Building a superpotential for a sum of two powers, one function at a time

In the continuum in three dimensions, H = −∇² + V(r) (ħ = 1, mass ½), with V(r) = r − 0.2/r. Bound the lowest level E with ℓ = 0 and with ℓ = 1 by factorizing H. Errors are relative to the kinetic energy.

Bounds are rounded outwards (lower ones down, upper ones up). Errors come from the printed numbers, unless stated otherwise.

For ℓ = 0 and any φ(r), let A = d/dr − 1/r + φ. On reduced radial functions H = A†A + L, where L = V + φ′ + 2φ/r − φ², so E ≥ inf L (Barta), as A†A ≥ 0. If the solution of Au = 0 has a finite norm and energy, it gives the upper bound ⟨L⟩. Maximizing inf L is a convex problem. Of 32 candidate terms, each step adds the one that does best and can be rounded and proved in interval arithmetic, with near ties going to the shorter formula. A few of the others, picked by rank, are compared with it, using unrounded and uncertified optima. The tables give each step's bounds, L at a few radii, and the time to round and prove the lower bound. Errors are measured from the middle of the node count's interval.

1. Alone, √(0.5 + r) leaves an error of 24%. Using a constant instead would make it 2.2 times as large, and using 1/(5 + r) instead would make it 2.9 times as large. With φ = 0.65√(0.5 + r), L = −0.2/r − 0.21125 + 0.5775r + 1.3√(0.5 + r)/r + 0.325/√(0.5 + r) ≥ 1.968, tightest at r ≈ 1.3. Here u = r exp(−13(0.5 + r)^(3/2)/30).
2. Adding e^(−0.2r) removes 97% of the error. That gain would be 99% as large with 1/(5 + r), 85% with r e^(−0.2r) and under 1% with 1/r. With φ = 0.918√(0.5 + r) − 0.543e^(−0.2r), L = −0.2/r − 0.421362 + 0.157276r + 1.836√(0.5 + r)/r + 0.996948√(0.5 + r)e^(−0.2r) + 0.459/√(0.5 + r) − 1.086e^(−0.2r)/r + 0.1086e^(−0.2r) − 0.294849e^(−0.4r) ≥ 2.1609, tightest at r ≈ 1.1. Here u = r exp(−0.612(0.5 + r)^(3/2) − 2.715e^(−0.2r)).
3. Adding r/(0.25 + r²) removes 73% of the error. That gain would be 97% as large with r e^(−2r), 39% with √(5 + r) and under 1% with 1/r. With φ = 0.9147√(0.5 + r) − 0.516e^(−0.2r) − 0.0242r/(0.25 + r²), φ′ = 0.45735/√(0.5 + r) + 0.1032e^(−0.2r) + 0.0968(1 + 2r)(2r − 1)/(1 + 4r²)² and L ≥ 2.1656, tightest at r ≈ 0.52 and 1.3.
4. Adding r/√(4 + r²) removes 87% of the error. That gain would be 99% as large with e^(−0.5r). With φ = 0.894√(0.5 + r) − 0.5321e^(−0.2r) − 0.00465r/(0.25 + r²) + 0.04788r/√(4 + r²), φ′ = 0.447/√(0.5 + r) + 0.10642e^(−0.2r) + 0.0186(1 + 2r)(2r − 1)/(1 + 4r²)² + 0.19152/(4 + r²)^(3/2) and L ≥ 2.1671, tightest at r ≈ 0.70 and 2.0.
5. Adding r e^(−0.25r²) removes 58% of the error. That gain would be 92% as large with r e^(−0.2r). With φ = 0.9053√(0.5 + r) − 0.5401e^(−0.2r) − 0.00515r/(0.25 + r²) + 0.02818r/√(4 + r²) + 0.002515r e^(−0.25r²), φ′ = 0.45265/√(0.5 + r) + 0.10802e^(−0.2r) + 0.0206(1 + 2r)(2r − 1)/(1 + 4r²)² + 0.11272/(4 + r²)^(3/2) + 0.0012575(2 − r²)e^(−0.25r²) and L ≥ 2.167225, tightest at r ≈ 0.51, 2.0 and 3.1.

A validated node count gives 2.167316208 < E < 2.167316209, with a kinetic energy near 0.839.
step | lower | error | upper | error | L(0.2) | L(0.8) | L(1.4) | L(2.2) | L(4) | time
1 | 1.968 | 24% | 2.186 | 2.2% | 4.731 | 2.139 | 1.970 | 2.137 | 2.891 | 8 ms
2 | 2.1609 | 0.76% | 2.1673256 | 0.0011% | 2.2557 | 2.1640 | 2.1626 | 2.1691 | 2.1653 | 30 ms
3 | 2.1656 | 0.20% | 2.1673217 | 0.00065% | 2.2498 | 2.1665 | 2.1657 | 2.1668 | 2.1660 | 50 ms
4 | 2.1671 | 0.026% | 2.16731638 | 0.000020% | 2.17466 | 2.16710 | 2.16715 | 2.16712 | 2.17370 | 0.1 s
5 | 2.167225 | 0.011% | 2.167316236 | 3.3×10⁻⁶% | 2.17406 | 2.167262 | 2.167231 | 2.167228 | 2.167736 | 0.2 s

Refitting without one term multiplies the final unrounded error by 130 (√(0.5 + r)), 110 (e^(−0.2r)), 15 (r/(0.25 + r²)), 9.7 (r/√(4 + r²)) and 2.4 (r e^(−0.25r²)). At step 3 the dual optimum (uncertified), the lowest-energy distribution that these terms can't rule out, puts probabilities 0.154, 0.747 and 0.099 at r ≈ 0.511, 1.39 and 3.86. Its ⟨r⟩ ≈ 1.50 and ⟨V⟩ ≈ 1.33 compare with the true 1.50 and 1.33.

For ℓ = 1, L = V + φ′ + 4φ/r − φ².

1. Alone, √(0.5 + r) leaves an error of 14%. Using a constant instead would make it 2.3 times as large, and using 1/(5 + r) instead would make it 3.3 times as large. With φ = 0.66√(0.5 + r), L = −0.2/r − 0.2178 + 0.5644r + 2.64√(0.5 + r)/r + 0.33/√(0.5 + r) ≥ 3.1, tightest at r ≈ 2.1. Here u = r² exp(−0.44(0.5 + r)^(3/2)).
2. Adding r/√(25 + r²) removes 95% of the error. That gain would be 99% as large with e^(−0.2r). With φ = 0.195√(0.5 + r) + 1.83r/√(25 + r²), L = −0.2/r − 0.0190125 + 0.961975r + 0.78√(0.5 + r)/r + 0.0975/√(0.5 + r) − 0.7137r√(0.5 + r)/√(25 + r²) + 9.15/√(25 + r²) − 3.3489r²/(25 + r²) − 1.83r²/(25 + r²)^(3/2) ≥ 3.2502, tightest at r ≈ 2.8. Here u = r² exp(−0.13(0.5 + r)^(3/2) − 1.83√(25 + r²)).
3. Adding e^(−0.2r) removes 75% of the error. That gain would be 95% as large with a constant. With φ = 0.72√(0.5 + r) + 0.422r/√(25 + r²) − 0.4588e^(−0.2r), φ′ = 0.36/√(0.5 + r) + 10.55/(25 + r²)^(3/2) + 0.09176e^(−0.2r) and L ≥ 3.256, tightest at r ≈ 1.3 and 2.6.

A validated node count gives 3.2579127 < E < 3.2579128, with a kinetic energy near 1.16.
step | lower | error | upper | error | L(0.6) | L(1.4) | L(2.1) | L(3) | L(4) | time
1 | 3.1 | 14% | 3.273 | 1.3% | 4.72 | 3.27 | 3.10 | 3.23 | 3.55 | 8 ms
2 | 3.2502 | 0.66% | 3.25809 | 0.015% | 3.3563 | 3.2515 | 3.2541 | 3.2515 | 3.3033 | 30 ms
3 | 3.256 | 0.16% | 3.257930 | 0.0015% | 3.2718 | 3.2562 | 3.2565 | 3.2569 | 3.2743 | 60 ms

At step 2 the dual optimum (uncertified), the lowest-energy distribution that these terms can't rule out, puts probabilities 0.373 and 0.627 at r ≈ 1.28 and 2.76. Its ⟨r⟩ ≈ 2.21 and ⟨V⟩ ≈ 2.10 compare with the true 2.21 and 2.10.

These factorizations alone put the excitation energy between 1.0886 and 1.0908.